Casimir inequalities for a spin-(2, 1) Heisenberg strip with two sites, three triangles and one pentagon per cell

Each cell n ∈ ℤ has spins aₙ and bₙ of lengths 2 and 1 (ħ = 1), and

H = Σₙ [aₙ·bₙ + aₙ·aₙ₊₁ + aₙ·bₙ₊₁ + bₙ·aₙ₊₁ + bₙ·bₙ₊₂].

Bound the ground-state energy per cell, e, in exact rationals by adding angular momenta.

Bounds and percentage ranges are rounded outwards (lower ends down, upper ends up), but a fraction's decimal after ≈ is rounded to the nearest. The gap and percentages come from the printed bounds.

Averaged over n, let x = ⟨aₙ·bₙ⟩, y = ⟨aₙ·aₙ₊₁⟩, z = ⟨aₙ·bₙ₊₁ + bₙ·aₙ₊₁⟩/2 and u = ⟨bₙ·bₙ₊₂⟩, so that e = x + y + 2z + u. A block here is two groups of spins, with one coupling inside each and one between them. The pairs in a group of total length A add up to [A(A + 1) − Σs(s + 1)]/2, and groups of lengths A ≥ B have a scalar product in [−B(A + 1), AB]. A block's lowest level, averaged over its images under the lattice's symmetries, is a linear inequality on the means, and a linear program combines these.

Single bonds give x ≥ −3, y ≥ −6, z ≥ −3 and u ≥ −2, so e ≥ −3 − 6 − 6 − 2 = −17.

Blocks of three spins:
- (a₁ + b₁ + a₂)² ≥ 0 puts its three pairs' sum at or above (0 − 2×6 − 2)/2, so x + y + z ≥ −7 (the last optimum had −12).
- With b₁ + a₂ of length 1, 2 or 3, 2 a₁·(b₁ + a₂) + 3 b₁·a₂ is at least −6 − 9 = −15, −12 − 3 = −15 or −16 + 6 = −10, so 2x + 2y + 3z ≥ −15 (was −27).
- With b₁ + b₃ of length 0, 1 or 2, a₂·(b₁ + b₃) + 3 b₁·b₃ is at least 0 − 6 = −6, −3 − 3 = −6 or −6 + 3 = −3, so 2z + 3u ≥ −6 (was −12).
Then e = (1/3)(x + y + z) + (1/3)(2x + 2y + 3z) + (1/3)(2z + 3u) ≥ −7/3 − 5 − 2 = −28/3 ≈ −9.3333. An optimal point is x = −1, y = −5, z = −1, u = −4/3.

Blocks of four spins:
- With a₂ + b₂ of length 1, 2 or 3, 2 (a₁ + a₃)·(a₂ + b₂) + 5 a₂·b₂ is at least −10 − 15 = −25, −20 − 5 = −25 or −30 + 10 = −20, so 5x + 4y + 4z ≥ −25 (was −29).
- With a₂ + b₂ of length 1, 2 or 3, 3 (a₁ + a₃)·(a₂ + b₂) + 5 a₂·b₂ is at least −15 − 15 = −30, −30 − 5 = −35 or −45 + 10 = −35, so 5x + 6y + 6z ≥ −35 (was −41).
- With a₂ + b₃ of length 1, 2 or 3, (b₁ + a₃)·(a₂ + b₃) + 2 a₂·b₃ is at least −4 − 6 = −10, −8 − 2 = −10 or −12 + 4 = −8, so x + y + 3z + u ≥ −10 (was −31/3).
Then e = (3/40)(5x + 4y + 4z) + (3/40)(5x + 6y + 6z) + (1/4)(x + y + 3z + u) + (1/4)(2z + 3u) ≥ −15/8 − 21/8 − 5/2 − 3/2 = −17/2 = −8.5. An optimal point is x = −1, y = −7/2, z = −3/2, u = −1. Such blocks of five or six gain nothing in x, y, z and u alone.

Bring in the uncoupled p = ⟨aₙ·bₙ₊₂ + bₙ·aₙ₊₂⟩/2 and q = ⟨aₙ·aₙ₊₂⟩, which must cancel in the end:
- With a₁ + b₁ + a₃ + b₃ of length 0, 1, 2, 3, 4, 5 or 6, 5 a₂·(a₁ + b₁ + a₃ + b₃) + 2 (a₁·b₁ + a₁·a₃ + a₁·b₃ + b₁·a₃ + b₁·b₃ + a₃·b₃) is at least −16, −29, −40, −44, −46, −46 or −44, so 2x + 5y + 5z + u + 2p + q ≥ −23.
- Of the 25 choices of length for b₁ + a₂ + b₃ and a₁ + a₃, 4 (a₁ + a₃)·(b₁ + a₂ + b₃) + 10 (b₁·a₂ + b₁·b₃ + a₂·b₃) + a₁·a₃ is least at (0, 0), (1, 3), (1, 4) and (2, 4), the first giving 0 − 50 − 6 = −56, so 8x + 8y + 20z + 10u + 8p + q ≥ −56.
- Of the 15 choices of length for a₁ + a₃ and a₂ + b₂, 6 (a₁ + a₃)·(a₂ + b₂) + 3 a₁·a₃ + 10 a₂·b₂ is least at (3, 2), (4, 2) and (4, 3), the first giving −48 + 0 − 10 = −58, so 10x + 12y + 12z + 3q ≥ −58.
- With a₁ + b₁ of length 1, 2 or 3, −3 a₃·(a₁ + b₁) + 2 a₁·b₁ is at least −6 − 6 = −12, −12 − 2 = −14 or −18 + 4 = −14, so 2x − 3p − 3q ≥ −14.
- With b₁ + b₃ of length 0, 1 or 2, 2 a₂·(b₁ + b₃) + 3 b₁·b₃ is at least 0 − 6 = −6, −6 − 3 = −9 or −12 + 3 = −9, so 4z + 3u ≥ −9.
Then e = (1/135)(2x + 5y + 5z + u + 2p + q) + (7/270)(8x + 8y + 20z + 10u + 8p + q) + (17/270)(10x + 12y + 12z + 3q) + (2/27)(2x − 3p − 3q) + (1/10)(4z + 3u) + (13/90)(2z + 3u) ≥ −23/135 − 196/135 − 493/135 − 28/27 − 9/10 − 13/15 = −727/90 ≈ −8.0778. An optimal point is x = 1/5, y = −77/18, z = −3/2, u = −1, p = 76/45, q = 28/9.

Bring in the uncoupled r = ⟨aₙ·bₙ₊₃ + bₙ·aₙ₊₃⟩/2 and t = ⟨bₙ·bₙ₊₄⟩, which must cancel in the end:
- With b₁ + a₂ + a₃ + a₄ + b₅ of length 0, 1, 2, 3, 4, 5, 6, 7 or 8, 3 b₃·(b₁ + a₂ + a₃ + a₄ + b₅) + b₁·a₂ + b₁·a₃ + b₁·a₄ + b₁·b₅ + a₂·a₃ + a₂·a₄ + a₂·b₅ + a₃·a₄ + a₃·b₅ + a₄·b₅ is at least −11, −16, −17, −17, −16, −14, −11, −7 or −2, so 3x + 2y + 8z + 6u + 2p + q + 2r + t ≥ −17.
- With b₁ + b₃ + b₅ of length 0, 1, 2 or 3, −a₃·(b₁ + b₃ + b₅) + b₁·b₃ + b₁·b₅ + b₃·b₅ is at least 0 − 3 = −3, −2 − 2 = −4, −4 + 0 = −4 or −6 + 3 = −3, so −x + 2u − 2p + t ≥ −4.
- With b₁ + a₂ + a₃ of length 0, 1, 2, 3, 4 or 5, −2 b₅·(b₁ + a₂ + a₃) + b₁·a₂ + b₁·a₃ + a₂·a₃ is at least −7, −8, −8, −7, −5 or −2, so y + z − p − 2r − 2t ≥ −8.
- With a₃ + a₄ of length 0, 1, 2, 3 or 4, −2 b₁·(a₃ + a₄) + a₃·a₄ is at least −6, −7, −7, −6 or −4, so y − 2p − 2r ≥ −7.
- With b₁ + a₂ and a₄ + b₅ of lengths (1, 1), (1, 2), (1, 3), (2, 1), (2, 2), (2, 3), (3, 1), (3, 2) or (3, 3), −5 (b₁ + a₂)·(a₄ + b₅) + 3 b₁·a₂ + 5 a₄·b₅ is at least −29, −24, −14, −28, −28, −23, −24, −29 or −29, so 8z − 5q − 10r − 5t ≥ −29.
Then e = (211/5413)(2x + 5y + 5z + u + 2p + q) + (805/5413)(3x + 2y + 8z + 6u + 2p + q + 2r + t) + (592/16239)(10x + 12y + 12z + 3q) + (186/5413)(−x + 2u − 2p + t) + (1183/16239)(2x − 3p − 3q) + (283/5413)(y + z − p − 2r − 2t) + (97/5413)(y − 2p − 2r) + (85/5413)(8z − 5q − 10r − 5t) ≥ −4853/5413 − 13685/5413 − 34336/16239 − 744/5413 − 16562/16239 − 2264/5413 − 679/5413 − 2465/5413 = −41656/5413 ≈ −7.6955.

All two-group blocks of up to six among nine consecutive spins (ordered a₁, b₁, a₂, …), with 13 unknowns, give e ≥ −7.5674 from 11 inequalities, a separate certificate that is not printed. The uncoupled p, q, r and t were picked with hindsight, by trying subsets of the means in this program's certificate.

From above, take products of blocks in which two groups at full length are coupled to their least total spin. The projection theorem gives the moments, and a bond between blocks has their product. Periods of 1, 2, 3 and 4 cells were searched.
- Single spins, repeated every two cells: point a₁, b₁ up and a₂, b₂ down. Then x = 2, y = −4, z = −2 and u = 1, so e ≤ −5.
- Pairs, repeated every four cells: couple a₁ with b₂ to total spin 1, pointing up, so that ⟨a₁·b₂⟩ = −3, ⟨aᶻ₁⟩ = 3/2 and ⟨bᶻ₂⟩ = −1/2; likewise a₄ with b₃, pointing down; point b₁, a₃ up and a₂, b₄ down. Then x = (2×3/2 + 2×1)/4 = 5/4, y = (−2×3 − 4 − 9/4)/4 = −49/16, z = (−2×2 − 2×1 − 2×3 − 2×3/2)/8 = −15/8 and u = 1/2, so e ≤ −81/16 = −5.0625.
- Up to four spins, repeated every four cells: couple a₁ + b₁ + a₃ (spin 5) with a₂ to total spin 3, pointing up, so that, for example, ⟨b₁·a₂⟩ = −12/5, ⟨a₁·a₂⟩ = −24/5, ⟨bᶻ₁⟩ = 9/10, ⟨aᶻ₁⟩ = 9/5 and ⟨aᶻ₂⟩ = −3/2; couple b₂ + a₄ (spin 3) with b₄ to total spin 2, pointing down, so that ⟨b₂·b₄⟩ = −4/3, ⟨a₄·b₄⟩ = −8/3, ⟨bᶻ₂⟩ = −8/9, ⟨aᶻ₄⟩ = −16/9 and ⟨bᶻ₄⟩ = 2/3; point b₃ down. Then x = (2 + 4/3 − 9/5 − 8/3)/4 = −17/60, y = (−2×24/5 − 2×16/5)/4 = −4, z = (−12/5 − 3×8/5 + 16/9 + 2×6/5 + 3/2)/8 = −137/720 and u = (−2×9/10 − 4/3 − 16/27)/4 = −503/540, so e ≤ −6043/1080 ≈ −5.5954.

Numerically, locally translation-invariant density matrices on 6 spins certify e ≥ −7.437 (0.7 s for the best cluster tried), and a matrix-product state of bond dimension 32 certifies e ≤ −6.817 (2 s). The gap between the rational bounds −7.5674 (from all two-group blocks) and −6043/1080 is 1.97, about 29% of |e| ≈ 6.817. By the numerical bounds, the rational lower bound's own error is 6 to 39% of that gap.

The matrix-product state has x = 0.3824, y = −4.3280, z = −1.0543, u = −0.7634, p = 1.0594, q = 3.2415, r = −0.6100 and t = 0.6893 (uncertified). Its excess over −41656/5413, which includes its own error, is the sum of each inequality's slack times its multiplier:

inequality | slack | multiplier | product
2x + 5y + 5z + u + 2p + q ≥ −23 | 1.4502 | 211/5413 | 0.0565
3x + 2y + 8z + 6u + 2p + q + 2r + t ≥ −17 | 1.3060 | 805/5413 | 0.1942
10x + 12y + 12z + 3q ≥ −58 | 6.9609 | 592/16239 | 0.2538
−x + 2u − 2p + t ≥ −4 | 0.6613 | 186/5413 | 0.0227
2x − 3p − 3q ≥ −14 | 1.8621 | 1183/16239 | 0.1357
y + z − p − 2r − 2t ≥ −8 | 1.3997 | 283/5413 | 0.0732
y − 2p − 2r ≥ −7 | 1.7732 | 97/5413 | 0.0318
8z − 5q − 10r − 5t ≥ −29 | 7.0116 | 85/5413 | 0.1101

These products, from the rounded means, add up to 0.8780.

With coupling J on the u bonds, e = x + y + 2z + Ju. Keep to coupled pairs. Other blocks then matter too:
- b₂·(a₁ + a₃) ≥ −1×(4 + 1), so z ≥ −5/2.
- With a₁ + a₂ of length 0, 1, 2, 3 or 4, 3 b₁·(a₁ + a₂) + a₁·a₂ is at least −6, −11, −12, −12 or −11, so 3x + y + 3z ≥ −12.
- b₃·(b₁ + b₅) ≥ −1×(2 + 1), so u ≥ −3/2.

J | optimal x, y, z, u | e ≥
0 to 11/24 | −7/13, −75/26, −5/2, 12/13 | −219/26 + (12/13)J
11/24 to 1/2 | −1, −3, −2, 0 | −8
1/2 to 3/2 | −1, −7/2, −3/2, −1 | −15/2 − J
3/2 to 4 | −1, −17/4, −3/4, −3/2 | −27/4 − (3/2)J